Replacing the long-range repulsion in a C₁₀H₁₀ hydrocarbon with one hexagon by a short-range lower bound

The molecule is C₁₀H₁₀, with the SMILES C=CC=C1C=CC(=C)C=C1. Its 10 carbons, numbered in that order, have one π orbital each, and the 10 bonds are 1–2–…–8, 9–10, 4–10 and 7–9. The Hamiltonian is H = −t Σ hᵢⱼ + U Σ nᵢ↑nᵢ↓ + Σ Vᵢⱼ(nᵢ − 1)(nⱼ − 1), where hᵢⱼ = Σσ (c†ᵢσ cⱼσ + h.c.) hops along a bond. Here t = 2.4 eV and U = 11.13 eV. The geometry is idealized as flat, with bonds of 1.4 Å, regular rings, radial bonds from the rings and 120° angles in the chains; 1–2–3–4 and 2–3–4–10 are trans. The last sum has each pair of atoms once. At r Å apart, Vᵢⱼ is the Mataga–Nishimoto form U/(1 + Ur/14.4) rounded to 0.01 eV, which at the shortest distances gives 5.35 eV at 1.40 Å, 3.87 eV at 2.425 Å and 3.52 eV at 2.80 Å.

E₀ is the lowest energy of this finite Pariser–Parr–Pople model with 10 π electrons. How much of the repulsion can a short-range model keep, while staying below it as an operator?

Bounds are rounded outwards (lower ones down, upper ones up), and the uniform repulsion W is rounded down. Errors come from the printed numbers.

Up to one-body terms the repulsion is ½Σᵢⱼ Vᵢⱼnᵢnⱼ, with Vᵢᵢ = U. Some of its rows are:
atom 1: 11.13, 5.35, 3.87, 2.88, 2.62, 2.09, 1.87, 1.58, 1.95, 2.34
atom 2: 5.35, 11.13, 5.35, 3.87, 3.52, 2.62, 2.27, 1.87, 2.34, 2.88
atom 3: 3.87, 5.35, 11.13, 5.35, 3.87, 2.88, 2.62, 2.09, 2.88, 3.87
atom 4: 2.88, 3.87, 5.35, 11.13, 5.35, 3.87, 3.52, 2.62, 3.87, 5.35
atom 5: 2.62, 3.52, 3.87, 5.35, 11.13, 5.35, 3.87, 2.88, 3.52, 3.87
atom 6: 2.09, 2.62, 2.88, 3.87, 5.35, 11.13, 5.35, 3.87, 3.87, 3.52
atom 7: 1.87, 2.27, 2.62, 3.52, 3.87, 5.35, 11.13, 5.35, 5.35, 3.87
atom 8: 1.58, 1.87, 2.09, 2.62, 2.88, 3.87, 5.35, 11.13, 3.87, 2.88

Put xᵢ = nᵢ − 1, so that Σxᵢ = 0; all eigenvalues below are on such neutral vectors. If V − W is positive semidefinite on them, dropping ½x·(V − W)x can only lower the energy. This is Onsager's argument, and it leaves the repulsion W and a one-body potential. The simpler model's ground state, tried in the full H, also gives an upper bound. A uniform on-site W can be as large as V's least eigenvalue, 4.548 eV, whose charge pattern is (0.03, −0.14, 0.23, −0.50, 0.38, −0.34, 0.41, −0.10, −0.33, 0.35). With W = 4.54 eV, the dropped term's mean in H's numerical ground state is spread over V's eigenvectors as follows.

eigenvalue v | ⟨x²⟩ along it | ½(v − 4.54)⟨x²⟩
4.548 | 0.5816 | 0.002
4.946 | 0.4771 | 0.097
5.288 | 0.4502 | 0.168
5.482 | 0.4696 | 0.221
6.133 | 0.3641 | 0.290
7.194 | 0.2207 | 0.293
9.060 | 0.1390 | 0.314
10.216 | 0.1386 | 0.393
15.266 | 0.0592 | 0.317

A small semidefinite program then chooses, for each of three ranges, a W that is positive semidefinite on neutral vectors and makes that mean nearly least, and V − W ⪰ 0 is checked exactly after rounding. The table has each entry where some W isn't 0.

atom or pair | V | W on-site | W up to one bond | W up to two bonds
1 | 11.13 | 7.29 | 7.95 | 9.78
2 | 11.13 | 3.59 | 6.50 | 8.22
3 | 11.13 | 6.07 | 5.76 | 8.26
4 | 11.13 | 3.31 | 5.82 | 5.82
5 | 11.13 | 4.92 | 6.52 | 6.72
6 | 11.13 | 5.10 | 6.49 | 8.00
7 | 11.13 | 3.51 | 5.73 | 8.29
8 | 11.13 | 7.16 | 6.69 | 8.21
9 | 11.13 | 4.97 | 6.52 | 7.66
10 | 11.13 | 5.24 | 6.31 | 7.05
1–2 | 5.35 | 0 | 1.68 | 3.44
2–3 | 5.35 | 0 | 0.62 | 2.64
3–4 | 5.35 | 0 | 0.82 | 1.39
4–5 | 5.35 | 0 | 0.76 | 0.73
4–10 | 5.35 | 0 | 0.79 | 0.98
5–6 | 5.35 | 0 | 1.15 | 1.76
6–7 | 5.35 | 0 | 0.75 | 2.40
7–8 | 5.35 | 0 | 0.67 | 2.76
7–9 | 5.35 | 0 | 0.80 | 2.28
9–10 | 5.35 | 0 | 1.12 | 1.61
1–3 | 3.87 | 0 | 0 | 1.95
2–4 | 3.87 | 0 | 0 | 0.13
3–5 | 3.87 | 0 | 0 | 0.27
3–10 | 3.87 | 0 | 0 | 0.55
4–6 | 3.87 | 0 | 0 | 0.06
4–9 | 3.87 | 0 | 0 | −0.03
5–7 | 3.87 | 0 | 0 | 0.57
5–10 | 3.87 | 0 | 0 | −0.13
6–8 | 3.87 | 0 | 0 | 1.20
6–9 | 3.87 | 0 | 0 | 0.69
7–10 | 3.87 | 0 | 0 | 0.51
8–9 | 3.87 | 0 | 0 | 1.24

Each interacting model's energy is certified by Barta's inequality in Lieb's cone of spin-reflection-positive states, in about 0.1 s. The best determinant found, which breaks spin symmetry with |n↑ − n↓| up to 0.79, gives −16.131 eV, which is 1.953 eV above the last row's upper bound. Errors are measured from that bound, as shares of this correlation energy.

W | largest eigenvalue of V − W | dropped term's mean in H's state | Σ⟨nᵢ↑nᵢ↓⟩ in the simpler model | E₀ ≥ | E₀ ≤ | lower bound's error
none (Hartree) | 15.27 | 8.680 | 2.50 | −30.014 | −14.329 | 611%
uniform on-site | 10.73 | 2.095 | 1.71 | −20.485 | −17.696 | 123%
on-site | 10.17 | 1.549 | 1.61 | −19.849 | −17.823 | 90%
up to one bond | 7.26 | 0.735 | 1.54 | −18.878 | −18.014 | 41%
up to two bonds | 1.99 | 0.280 | 1.48 | −18.374 | −18.075 | 15%
all of V | 0.00 | 0.000 | 1.45 | −18.085 | −18.084 | –

Cutting V off in the fluctuations x, while keeping the one-body potential, isn't safe. Taking U alone or U and the bonds' Vᵢⱼ as W leaves least eigenvalues of −6.58 and −8.32 eV in V − W, and gives energies of about −12.347 and −18.282 eV, the first of which is above E₀.